Testing second-order perturbation theory for a quartic single well

(a) A particle on the line has H = −d²/dx² + V with V = x⁴/20 + 2x³/3 + 4x² + 4x (ħ²/2m = 1). E₀ is its lowest energy. Let C be the energy through second order in P = x⁴/20 + 2x³/3 + 4x. First order is too high and the second-order term is negative, which suggests E₀ ≥ C. Prove or refute this.
(b) As in (a), with V = x⁴/3 + 2x³/3 + 4x² + 4x and P = x⁴/3 + 2x³/3 + 4x.
(c) As in (a), with V = x⁴/2 + 2x³/3 + 4x² + 4x and P = x⁴/2 + 2x³/3 + 4x.

Bounds are rounded outwards (lower ones down, upper ones up), and in the proof C is rounded towards E₀. Gaps and percentages come from the rounded numbers as printed.

(a) Without P the state is φ = e^(−x²), at energy 2. Averaging over the normalized φ², x is Gaussian with mean 0 and variance 1/4, so ⟨x⟩ = 0, ⟨x²⟩ = 1/4, ⟨x³⟩ = 0, ⟨x⁴⟩ = 3/16, ⟨x⁵⟩ = 0, ⟨x⁶⟩ = 15/64, ⟨x⁷⟩ = 0 and ⟨x⁸⟩ = 105/256. Then the first order is ⟨x⁴/20 + 2x³/3 + 4x⟩ = 3/320. The correction gφ solves −g″ + 4xg′ = −x⁴/20 − 2x³/3 − 4x + 3/320, and matching powers gives g = −x⁴/320 − x³/18 − 3x²/640 − 13x/12. The second order is
  ⟨g(P − 3/320)⟩ = ⟨−x⁸/6400 − 7x⁷/1440 − 12881x⁶/345600 − 67x⁵/960 − 870373x⁴/921600 − 7x³/384 − 2662373x²/614400 + 13x/1280⟩ = −21/327680 − 12881/1474560 − 870373/4915200 − 2662373/2457600 = −2339389/1843200
so C = 2 + 3/320 − 2339389/1843200 > 0.740.

Take ψ = φ = e^(−3(x + 2/3)²/4), so that ψ′/φ = −3x/2 − 1. Averaging over the normalized φ², x is Gaussian with mean −2/3 and variance 1/3, so ⟨x⟩ = −2/3, ⟨x²⟩ = 7/9, ⟨x³⟩ = −26/27 and ⟨x⁴⟩ = 115/81. Then
  kinetic = ⟨9x²/4 + 3x + 1⟩ = 7/4 − 2 + 1 = 3/4
  potential = ⟨x⁴/20 + 2x³/3 + 4x² + 4x⟩ = 23/324 − 52/81 + 28/9 − 8/3 = −41/324
and E₀ ≤ 3/4 − 41/324 = 101/162 < 0.624. That is less than C, so the claim is false.

A valid lower bound. For real W(x), integrating ‖ψ′ + Wψ‖² by parts gives H = A†A + U, with A = d/dx + W and U = V + W′ − W². As A†A ≥ 0, E₀ ≥ inf U, and a number lies under U if the difference can be written with no negative term. With W = bx + a, U = x⁴/20 + 2x³/3 + (4 − b²)x² + (4 − 2ab)x + b − a², and inf U is largest near a = 0.743 and b = 1.20. For W = 6x/5 + 4/5,
  W′ = 6/5 and W² = 36x²/25 + 48x/25 + 16/25
  U = x⁴/20 + 2x³/3 + 64x²/25 + 52x/25 + 14/25
  U − 1/20 = (1/20)(x² + 20x/3 + 3)² + (2/75)(x + 3/2)² + x²/90 ≥ 0
so E₀ ≥ 1/20 = 0.05.

So 0.050 ≤ E₀ ≤ 0.624, a gap of 34% of the zero-point energy (1.70). Numerically (uncertified) E₀ ≈ 0.6056. On the same scale the lower bound misses it by 33%, and the upper by 1.1%. C ≈ 0.7402 lies above the numerical E₀ by 7.9% of that scale.

(b) Without P the state is φ = e^(−x²), at energy 2. Averaging over the normalized φ², x is Gaussian with mean 0 and variance 1/4, so ⟨x⟩ = 0, ⟨x²⟩ = 1/4, ⟨x³⟩ = 0, ⟨x⁴⟩ = 3/16, ⟨x⁵⟩ = 0, ⟨x⁶⟩ = 15/64, ⟨x⁷⟩ = 0 and ⟨x⁸⟩ = 105/256. Then the first order is ⟨x⁴/3 + 2x³/3 + 4x⟩ = 1/16. The correction gφ solves −g″ + 4xg′ = −x⁴/3 − 2x³/3 − 4x + 1/16, and matching powers gives g = −x⁴/48 − x³/18 − x²/32 − 13x/12. The second order is
  ⟨g(P − 1/16)⟩ = ⟨−x⁸/144 − 7x⁷/216 − 41x⁶/864 − 67x⁵/144 − 2173x⁴/2304 − 35x³/288 − 6653x²/1536 + 13x/192⟩ = −35/12288 − 205/18432 − 2173/12288 − 6653/6144 = −5869/4608
so C = 2 + 1/16 − 5869/4608 = 3635/4608 < 0.7889.

With W = bx + a, U = x⁴/3 + 2x³/3 + (4 − b²)x² + (4 − 2ab)x + b − a², and inf U is largest near a = 1.05 and b = 1.92. For W = 19x/10 + 31/30,
  W′ = 19/10 and W² = 361x²/100 + 589x/150 + 961/900
  U = x⁴/3 + 2x³/3 + 39x²/100 + 11x/150 + 749/900
  U − 29/36 = x⁴/3 + 2x³/3 + 39x²/100 + 11x/150 + 2/75 = (x + 1)²(x²/3 + 1/60) + (1/25)(x + 1/2)² ≥ 0
so E₀ ≥ 29/36 > 0.8055. That exceeds C, so the claim is true here.

Upper bound. The mean energy of any trial state is at least E₀. Take ψ = φ = e^(−(x + 11/20)²), so that ψ′/φ = −2x − 11/10. Averaging over the normalized φ², x is Gaussian with mean −11/20 and variance 1/4, so ⟨x⟩ = −11/20, ⟨x²⟩ = 221/400, ⟨x³⟩ = −4631/8000 and ⟨x⁴⟩ = 117241/160000. Then
  kinetic = ⟨4x² + 22x/5 + 121/100⟩ = 221/100 − 121/50 + 121/100 = 1
  potential = ⟨x⁴/3 + 2x³/3 + 4x² + 4x⟩ = 117241/480000 − 4631/12000 + 221/100 − 11/5 = −63199/480000
and E₀ ≤ 1 − 63199/480000 < 0.8684.

So 0.8055 ≤ E₀ ≤ 0.8684, a gap of 3.2% of the zero-point energy (1.94). Numerically (uncertified) E₀ ≈ 0.86744. On the same scale the lower bound misses it by 3.2%, and the upper by 0.049%. C ≈ 0.78885 lies below the numerical E₀ by 4.1% of that scale.

(c) Without P the state is φ = e^(−x²), at energy 2. Averaging over the normalized φ², x is Gaussian with mean 0 and variance 1/4, so ⟨x⟩ = 0, ⟨x²⟩ = 1/4, ⟨x³⟩ = 0, ⟨x⁴⟩ = 3/16, ⟨x⁵⟩ = 0, ⟨x⁶⟩ = 15/64, ⟨x⁷⟩ = 0 and ⟨x⁸⟩ = 105/256. Then the first order is ⟨x⁴/2 + 2x³/3 + 4x⟩ = 3/32. The correction gφ solves −g″ + 4xg′ = −x⁴/2 − 2x³/3 − 4x + 3/32, and matching powers gives g = −x⁴/32 − x³/18 − 3x²/64 − 13x/12. The second order is
  ⟨g(P − 3/32)⟩ = ⟨−x⁸/64 − 7x⁷/144 − 209x⁶/3456 − 67x⁵/96 − 8677x⁴/9216 − 35x³/192 − 26597x²/6144 + 13x/128⟩ = −105/16384 − 1045/73728 − 8677/49152 − 26597/24576 = −23581/18432
so C = 2 + 3/32 − 23581/18432 = 15011/18432 < 0.8144.

With W = bx + a, U = x⁴/2 + 2x³/3 + (4 − b²)x² + (4 − 2ab)x + b − a², and inf U is largest near a = 1.04 and b = 1.99. For W = 2x + 26/25,
  W′ = 2 and W² = 4x² + 104x/25 + 676/625
  U = x⁴/2 + 2x³/3 − 4x/25 + 574/625
  U − 7/8 = x⁴/2 + 2x³/3 − 4x/25 + 217/5000 = (1/2)(x² + 2x/3 − 1/4)² + (1/36)(x + 3/25)² + 47/4000 ≥ 0
so E₀ ≥ 7/8 = 0.875. That exceeds C, so the claim is true here.

Upper bound. Take ψ = φ = e^(−21(x + 1/2)²/20), so that ψ′/φ = −21x/10 − 21/20. Averaging over the normalized φ², x is Gaussian with mean −1/2 and variance 5/21, so ⟨x⟩ = −1/2, ⟨x²⟩ = 41/84, ⟨x³⟩ = −27/56 and ⟨x⁴⟩ = 1387/2352. Then
  kinetic = ⟨441x²/100 + 441x/100 + 441/400⟩ = 861/400 − 441/200 + 441/400 = 21/20
  potential = ⟨x⁴/2 + 2x³/3 + 4x² + 4x⟩ = 1387/4704 − 9/28 + 41/21 − 2 = −349/4704
and E₀ ≤ 21/20 − 349/4704 = 22951/23520 < 0.9759.

So 0.8750 ≤ E₀ ≤ 0.9759, a gap of 5.0% of the zero-point energy (2.03). Numerically (uncertified) E₀ ≈ 0.97414. On the same scale the lower bound misses it by 4.9%, and the upper by 0.087%. C ≈ 0.81440 lies below the numerical E₀ by 7.9% of that scale.